Six protons in the 0h11/2 shell with a Gaussian force: bounds on the lowest I = 9 level

Six protons occupy one j = 11/2 orbit, a finite basis of 12 states, as in the simplest model of ¹⁵²Yb on a ¹⁴⁶Gd core. In MeV,
H = −2 n₀ − 0.42 n₂ − 0.22 n₄ − 0.14 n₆ − 0.08 n₈ − 0.04 n₁₀,
where n_J counts the pairs of angular momentum J = 0, 2, …, 10. The pair energies come, scaled and rounded, from an attraction ∝ exp(−r²/μ²) in even partial waves, and a repulsion half as strong in odd ones, with μ = 0.5 in units of the oscillator length. Bound E, the lowest of the four levels with total spin I = 9.

Bounds are rounded outwards (lower ones down, upper ones up), and the certificate's collected terms down. Gaps and percentages come from the printed numbers.

⟨H⟩ depends only on the mean n_J ≥ 0, so minimizing it under any conditions that every state obeys bounds E from below. There are 6·5/2 = 15 pairs, so E ≥ 15·(−2) = −30. Written as a sum over pairs, I² fixes X = 6 n₂ + 20 n₄ + 42 n₆ + 72 n₈ + 110 n₁₀ at I(I + 1) + 6·4·j(j + 1) = 90 + 858 = 948. These sum rules give −13.109, at n₀ = 351/55 and n₁₀ = 474/55.

The square of the rank-k multipole operator (k = 2, …, 11) can't be negative. Recoupled into pairs, it is G_k = 6 + 2 Σ R_k(J) n_J ≥ 0, with R_k(J) = −12{11/2 11/2 J; 11/2 11/2 k} (a 6j symbol). With v particles unpaired (the seniority), the quasi-spin Casimir gives n₀ = (6 − v)(8 − v)/24. The levels divide into 2 with v = 4 and 2 with v = 6, so n₀ ≤ 1/3.

Of these 11 inequalities the minimum violates six. Each step imposes the violated one that raises the bound most. Only the closest runners-up are named, and bounds come from the unrounded minima.
1. Imposing n₀ ≤ 1/3 gives E ≥ −3.685, at n₀ = 1/3, n₂ = 499/78 and n₁₀ = 215/26. In its place, G₃ (which was −14) would give −6.747, G₁₁ (which was −6.8) would give −6.848 and G₅ (which was −12) would give −7.662.
2. G₃ = 6 − (6006 n₀ + 3198 n₂ − 1058 n₄ − 2730 n₆ + 294 n₈ + 2574 n₁₀)/3003 is −8.57 there. Imposing G₃ ≥ 0 gives E ≥ −3.016, at n₀ = 1/3, n₂ = 145/42, n₆ ≈ 4.50 and n₁₀ ≈ 6.71. In its place, G₁₁ (which was −2.4) would give −3.204, G₈ (which was −0.13) would give −3.674 and G₅ (which was −0.078) would give −3.675.
3. G₅ = 6 − (14586 n₀ − 102 n₂ − 5695 n₄ + 4953 n₆ − 2445 n₈ + 4851 n₁₀)/7293 is −2.14 there. Imposing G₅ ≥ 0 gives E ≥ −2.944, at n₀ = 1/3, n₂ ≈ 2.756, n₄ ≈ 1.795, n₆ ≈ 3.193 and n₁₀ ≈ 6.922.
4. G₄ = 6 + (6006 n₀ + 1614 n₂ − 2593 n₄ − 525 n₆ + 2373 n₈ − 2871 n₁₀)/3003 is −0.578 there. Imposing G₄ ≥ 0 gives E ≥ −2.943, at n₀ = 1/3, n₂ ≈ 2.82, n₄ ≈ 1.58, n₆ ≈ 3.23, n₈ ≈ 0.271 and n₁₀ ≈ 6.77.
Now all 11 hold. For a certificate, subtract the conditions with rounded multipliers, collect terms, and give all 15 pairs the lowest coefficient:
H ≥ H − 1.41 (1/3 − n₀) − 0.0864 G₃ − 0.0344 G₅ − 0.000639 G₄ − 0.00372 (X − 948)
≥ 2.32792 − 0.34968 n₀ − 0.35114 n₂ − 0.35116 n₄ − 0.35132 n₆ − 0.35142 n₈ − 0.35166 n₁₀
≥ 2.32792 − 15·0.35166 ≥ −2.947. The unrounded certificate, which isn't printed, proves the stronger −2.943.
Leaving out one group at a time, the linear program falls to −4.912 without seniority, to −3.674 without the odd-rank G_k and to −2.944 without the even-rank G_k.

Trial states in this sector bound E from above. One of greatest G₂, with n_J ≈ 0.33, 1.82, 1.78, 3.00, 2.93, 5.13, gives E ≤ −2.683. The best I = 9 vector in 22 determinants (20 ms), with n_J ≈ 0.33, 1.88, 1.78, 2.75, 3.25, 5.02, gives E ≤ −2.690. The best vector's excess of 0.257 MeV over −2.947 comes from the certificate's terms (multiplier times value in the unrounded state), led by 0.0864·1.84 for G₃ (62%) and 0.0344·2.64 for G₅ (35%).

For O of the form a†a†a† (T1) or a†a†a (T2), the three-body terms of O†O + OO† ≥ 0 cancel, which leaves 28 matrix conditions on the n_J, of size ≤ 6. Step 4 violates 15, above all T2 at rank 5/2. That one implies 2 n₀ + 36 n₂ + 31 n₄ + 15 n₆ + 161 n₈ − 102 n₁₀ ≥ 0, where step 4 has −447, and this cut alone gives −2.934. With all 28, a minimum (uncertified) has n_J ≈ 0.33, 2.26, 1.79, 2.30, 2.97, 5.35.
conditions | E ≥ | gap | time
sum rules | −13.109 | 532% | <1 ms
linear program | −2.943 | 13% | 1 ms
+ T1 | −2.866 | 9.0% | 20 ms
+ T2 | −2.783 | 4.7% | 50 ms
Gaps to the upper bound are shares of the 1.96 MeV spread of the pair energies. So −2.783 ≤ E ≤ −2.690 MeV, with the lower bound from the T2 row, whose own certificate isn't printed.

Adding ⟨H⟩ ≤ −2.69 and extremizing each n_J encloses its mean in the true lowest state.
J | linear program | + T1, T2
0 | 0.15 to 0.34 | 0.27 to 0.34
2 | 1.22 to 3.50 | 1.57 to 2.37
4 | 0.00 to 4.75 | 0.98 to 3.05
6 | 0.00 to 4.72 | 1.66 to 3.46
8 | 0.20 to 8.53 | 2.42 to 4.97
10 | 2.60 to 6.79 | 4.15 to 5.52
An average state has n₂ = 25/22, so the lowest one has at least 1.3 times as many J = 2 pairs.